A particle in a floor plan of ten rectangles

· · A B · · ·
· C D E F G H
I J · · · · ·

The columns are 2, 1, 2, 4, 2, 2 and 2 wide, and the rows, from the top, 1, 2 and 3 high. Bound the lowest eigenvalue λ of the continuum −∇² in the lettered region, with ψ = 0 on its walls. How is the kinetic energy shared between the directions?

Bounds, including the ranges in percent, are rounded outwards (lower ones down, upper ones up). Gaps and those ranges come from the printed bounds.

Enlarging the region lowers λ, so the enclosing 15×6 box gives λ ≥ π²(1/225 + 1/36) ≥ 0.3180. Rounding it into a disc of the same area 41 also lowers it (Faber–Krahn), so λ ≥ 2.4048²π/41 ≥ 0.4431. Along a wall-to-wall chord of length ℓ, the kinetic energy is at least π²/ℓ² per unit probability. Summed over the axis-parallel chords through a point, 1/ℓ² is 1/169 + 1/25 = 194/4225 in C; 1/169 + 1/9 = 178/1521 in D and E; 1/36 + 1/9 = 5/36 in A and B; 1/25 + 1/9 = 34/225 in J; 1/9 + 1/9 = 2/9 in I; 1/169 + 1/4 = 173/676 in F, G and H. So λ ≥ 194π²/4225 ≥ 0.4531.

The inscribed 6×3 rectangle ABDE gives λ ≤ 5π²/36 ≤ 1.371. A better trial state mixes the normalized ground states of two rectangles, each extended by zero: u₁ on ABDE (6×3, level 1.371) and u₂ on CDEFGH (13×2, level 2.526). Where they overlap, (∫uᵢuⱼ, ∫∇uᵢ·∇uⱼ) is (0.548, 0.634) for u₁u₂. These are rounded to the safe side, and ψ = 10u₁ + u₂ has ∫ψ² ≥ 111.96 and ∫|∇ψ|² ≤ 152.306, so λ ≤ 1.361.

Hersch's method gives each shared edge its own number p, and adds p∫ψ² over that edge to the energy on one side and −p∫ψ² on the other, which changes nothing in total. Each rectangle then separates into intervals with these Robin coefficients at their ends (∞ at walls), and λ is at least the lowest rectangle's level. The table gives each interval's two coefficients and its ground state, with rounded constants and coordinates measured within the rectangle, and adds up the exact levels, each rounded down.

rectangle | x ends: ground state | y ends: ground state | level ≥
A | (∞, −0.22): sin(0.613x) | (−0.67, ∞): sin(0.963(1−y)) | 0.375 + 0.927 = 1.302
B | (0.22, ∞): sin(0.497(4−x)) | (−0.63, ∞): sin(1.02(1−y)) | 0.246 + 1.031 = 1.277
C | (∞, −1.06): sinh(0.427x) | (1.37, ∞): sin(1.21(2−y)) | −0.183 + 1.462 = 1.279
D | (1.06, −0.19): sin(0.382x + 0.35) | (∞, 0.67): sin(1.07y) | 0.145 + 1.136 = 1.281
E | (0.19, 1.09): sin(0.411(4−x) + 0.36) | (∞, 0.63): sin(1.05y) | 0.168 + 1.112 = 1.280
F | (−1.09, 1.09): exp(−1.09x) | (∞, ∞): sin(πy/2) | −1.189 + 2.467 = 1.278
G | (−1.09, 1.11): sinh(1.09(2−x) + 2.3) | (∞, ∞): sin(πy/2) | −1.188 + 2.467 = 1.279
H | (−1.11, ∞): sinh(1.08(2−x)) | (∞, ∞): sin(πy/2) | −1.169 + 2.467 = 1.298
I | (∞, −0.37): sin(0.430x) | (∞, ∞): sin(πy/3) | 0.185 + 1.096 = 1.281
J | (0.37, ∞): sin(1.78(1−x)) | (∞, −1.37): sinh(1.37y) | 3.154 − 1.875 = 1.279

Hence λ ≥ 1.277, set by B. Subdividing tightens this. Each row below uses the optimal p on its grid for the lower bound, and Rayleigh–Ritz with piecewise biquadratic functions for the upper one. Graded parts grow as 1:3:5:… from both ends.

parts per side | numbers p | functions | lower | upper | gap/upper | time
1 | 10 | 21 | 1.281 | 1.328 | 3.5% | 7 ms
2 equal | 60 | 121 | 1.293 | 1.315 | 1.7% | 20 ms
4 equal | 280 | 561 | 1.300 | 1.311 | 0.84% | 40 ms
8 equal | 1200 | 2401 | 1.3053 | 1.3100 | 0.36% | 0.1 s
8 graded | 1200 | 2401 | 1.3074 | 1.3096 | 0.17% | 0.1 s
16 graded | 4960 | 9921 | 1.30883 | 1.30944 | 0.047% | 0.5 s

The certificate's 1.277 closes 96% of the gap between the chords' 0.4531 and the upper bound 1.30944.

Let T be the ground state's kinetic energy along the x axis. Multiplying that term by t is the same as dividing lengths along the axis by √t, and the new level is at most 1.30944 + (t − 1)T.

t | lower | upper | hence
0.25 | 1.1557 | 1.1561 | T ≤ 0.205
0.64 | 1.2381 | 1.2389 | T ≤ 0.199
0.81 | 1.2718 | 1.2728 | T ≤ 0.199
1.21 | 1.3476 | 1.3489 | T ≥ 0.181
1.44 | 1.3893 | 1.3908 | T ≥ 0.181
4 | 1.7896 | 1.7932 | T ≥ 0.160

With 1.30883 ≤ λ ≤ 1.30944, T is 13% to 16% of λ along x (the best trial state has 14.6%).